A two-dimensional donor near a hard hyperbolic hollow

Let r₁ and r₂ be the distances from z = −0.25 and z = 0.25 on the axis. An electron is kept to r₁ − r₂ > 0.4, with ψ = 0 on the boundary and H = −½∇² − 1/r₂, in effective atomic units. Enclose E, the lowest level that is even in y, in the continuum (y, z) plane.

Bounds are rounded outwards (lower ones down, upper ones up), as are the least and greatest ratios before they are added. Gaps come from the printed numbers.

Removing the wall gives E ≥ −2.

With ξ, η = (r₁ ± r₂)/0.5 and ψ = f(ξ)g(η), 2r₁r₂(H − ε)ψ/ψ = α(ξ) + β(η), where
  αf = (1 − ξ²)f″ − ξf′ − (0.125εξ² + ½ξ)f,
  βg = (η² − 1)g″ + ηg′ + (0.125εη² − ½η)g.
For positive f and g that vanish at the wall, min α + min β ≥ 0 proves E ≥ ε, and max α + max β ≤ 0 proves E ≤ ε, since (H − ε)ψ/ψ then has one sign (Barta). Write ε = −p²/0.125. Put t = (ξ − 1)/(ξ + 1) in f and η = 1 − 0.2t in g, with derivatives in t from now on. The form f = e^(−pξ)(ξ + 1)^σ u(t), with σ = 0.25/p − 0.5, keeps α bounded. When a quotient's numerator and denominator are expanded in t^j(1 − t)^(n − j), it is a weighted mean of the ratios of their coefficients.

At p = 0.0886:
  196249αu = −(196249t − 392498t² + 196249t³)u″ − (98124.5 + 449202.3544t − 616877.5t²)u′ − (307009.04179996 + 829999.5t)u,
  u = 5 + 38t + 12t²,
  α = (−5263776.2089998 − 39950994.55559848t − 13143649.00719952t² + 135090t³)/[196249(5 + 38t + 12t²)],
  with ratios −5263776.2089998/981245 ≈ −5.3644, −55742323.18259788/10401197 ≈ −5.3592, −108836966.74539588/20213647 ≈ −5.3843, −58223329.7717978/10793695 ≈ −5.3942.
  βg = −(10t − t²)g″ − (5 − t)g′ − (0.50784996 − 0.103139984t + 0.0003139984t²)g, and a finite β needs g″(1) = −(4/9)g′(1),
  g = (1 − t)(11 − 2t) = 11 − 13t + 2t²,
  β = (59.41365044 − 5.849760256t − 0.2097339504t² + 0.0006279968t³)/(11 − 2t),
  with ratios 59.41365044/11 ≈ 5.4012, 172.391191064/31 ≈ 5.5610, 166.3316968576/29 ≈ 5.7356, 53.3547842304/9 ≈ 5.9283.
Since −5.395 + 5.401 > 0, E ≥ −0.06280.

At p = 0.0876:
  47961αu = −(47961t − 95922t² + 47961t³)u″ − (23980.5 + 113061.4656t − 153847.5t²)u′ − (75858.32519664 + 209293t)u,
  u = 1 + 8t + 3t²,
  α = (−267702.32519664 − 2152300.32637312t − 773975.76918992t² + 7440t³)/[47961(1 + 8t + 3t²)],
  with ratios −267702.32519664/47961 ≈ −5.582, −2955407.30196304/527571 ≈ −5.602, −5881683.39752608/1055142 ≈ −5.574, −3186538.42075968/575532 ≈ −5.537.
  βg = −(10t − t²)g″ − (5 − t)g′ − (0.50767376 − 0.103069504t + 0.0003069504t²)g,
  g = (1 − t)(89 − 18t + t²) = 89 − 107t + 19t² − t³,
  β = (489.81703536 − 123.688686464t + 6.6097565824t² + 0.1085946112t³ − 0.0003069504t⁴)/(89 − 18t + t²),
  with ratios 489.81703536/89 ≈ 5.504, 1835.579454976/338 ≈ 5.431, 2574.4459093504/481 ≈ 5.352, 1601.530189824/304 ≈ 5.268, 372.8463931392/72 ≈ 5.178.
Since −5.53 + 5.51 < 0, E ≤ −0.06139.

Polynomials fitted to flatten α and β do better, and are checked exactly. Numerical solutions guide the fits and each ε. The ranges are taken at ε ≈ E, and gaps are relative to the free level's binding 2.
degree | range of α | range of β | lower | upper | relative gap | seconds
2 | 0.0022 | 0.53 | −0.0628 | −0.0577 | 0.0026 | 0.09
3 | 6.1e-5 | 6.3e-4 | −0.0621178 | −0.0621111 | 3.4e-6 | 0.1
4 | 5.7e-6 | 6.5e-5 | −0.06211488 | −0.06211419 | 3.5e-7 | 0.1
α and β approach the separation constants −5.465 and 5.465 (uncertified).

Scaling the wall and both foci together:
nucleus's z | lower | upper
0.175 | −0.0608 | −0.0607
0.225 | −0.0617 | −0.0616
0.25 | −0.0622 | −0.0621
0.35 | −0.0641 | −0.0640